Stretching zero-point energy of ClCN

Consider the 2 bonds of ClCN, leaving out all other motion: 1 is C–Cl (1.631 Å, a = 1.82 Å⁻¹); 2 is C–N (1.153 Å, a = 2.18 Å⁻¹). With Δrᵢ a bond's extension and aᵢ its Morse parameter, let xᵢ = aᵢΔrᵢ ∈ ℝ, pᵢ = −i∂/∂xᵢ and yᵢ = 1 − exp(−xᵢ). Wilson's kinetic matrix and B3LYP/def2-TZVPP force constants, rounded and without couplings under 0.4%, give symmetric matrices g and f. In cm⁻¹, H = p·gp + y·fy, with

p·gp = 6.25p₁² + 12.4p₂² − 11.15p₁p₂,
y·fy = 40080y₁² + 100900y₂² + 3865y₁y₂.

Bound its lowest eigenvalue E. All claims are about this model, not about experiment.

Bounds, including any figure marked "at least" or "at most", are rounded outwards (lower ones down, upper ones up); within lower bounds, ε and d·η/2 are rounded up, and the bonds' energies down. The percentages below come from the printed numbers.

Uncoupled, each bond would be a Morse oscillator with energy √(gᵢᵢfᵢᵢ) − gᵢᵢ/4, in all 498.937 + 1115.453 = 1614.390. Since |2gᵢⱼpᵢpⱼ| ≤ ε(gᵢᵢpᵢ² + gⱼⱼpⱼ²) for ε = |gᵢⱼ|/√(gᵢᵢgⱼⱼ), and likewise for f, paying for the cross terms leaves the shares (0.366, 0.366) of the gᵢᵢ and (0.969, 0.969) of the fᵢᵢ. So E ≥ 297.48 + 664.99 = 962.47, and with one quantum in bond 1 the next level is at least 1554.02.

Completing a square with any vector field F(x) gives p·gp ≥ div F − F·g⁻¹F. Take F = N(y − η) for a matrix N with diagonal d, so that div F = Σdᵢ(1 − yᵢ), and put η = f⁻¹d/2. What remains is a quadratic form, and

E ≥ tr N − d·η/2 whenever f − Nᵀg⁻¹N ⪰ 0.

For N = diag(243.9, 783.4) that matrix has the pivots 24200, 10.2, and E ≥ 1027.3 − 1.85. The choice N = √(gf) makes the matrix vanish. Its trace is half the sum of the harmonic frequencies 748.2, 2315.3, which before their rounding is at least 1531.74. It has d = (439.23, 1092.51) and η = (0.00522, 0.00531), whose unrounded values give d·η/2 ≤ 4.05. A rounded version that passes the test exactly is N = [439.23, −359.35; −130.23, 1092.51], which gives 1527.69.

From above, take the product of exp(−bᵢ(1 − mᵢ)xᵢ + bᵢyᵢ), with b = (80.08, 90.21) and means ⟨y⟩ = m = (0.00598, 0.00543). Its energy is 805.02 (kinetic) + 804.97 (variances) + 4.53 (m·fm). Ritz's method multiplies it by polynomials in y. Each distance below is to the best opposite bound, 1527.856 or 1527.870, relative to the anharmonic correction 4.05.

method | bound | distance | time
N diagonal | ≥ 1025.45 | 12400% | 10 ms
N full (4 entries) | ≥ 1527.69 | 4.4% | 1 ms
degree 0 (1 function) | ≤ 1614.6 | 2140% | 10 ms
degree 2 (6 functions) | ≤ 1534.3 | 159% | 10 ms
degree 4 (15 functions) | ≤ 1528.45 | 15% | 10 ms
degree 6 (28 functions) | ≤ 1527.928 | 1.8% | 10 ms
degree 8 (45 functions) | ≤ 1527.875 | 0.47% | 10 ms
degree 12 (91 functions) | ≤ 1527.870 | 0.35% | 20 ms

Temple's inequality, with the variance 0.3350 at degree 12 and the next level's bound 1554.02, gives E ≥ 1527.856. That beats the full N. So 1527.856 ≤ E ≤ 1527.870 for ClCN, and the uncoupled value is too high by at least 86.

Relative to the diagonal, bonds 1 and 2 are coupled by −0.633 in g and 0.030 in f, and their y's have correlation −0.342 in the Ritz state. Ignoring it costs at most 510 from below (N diagonal) and at most 87 from above (a product).

Gaps and ratios use the printed bounds unless stated. Intermediate decimals and uncertified values are each rounded from full precision. The final lower bound is from Temple's inequality. The rounded N that is printed proves less.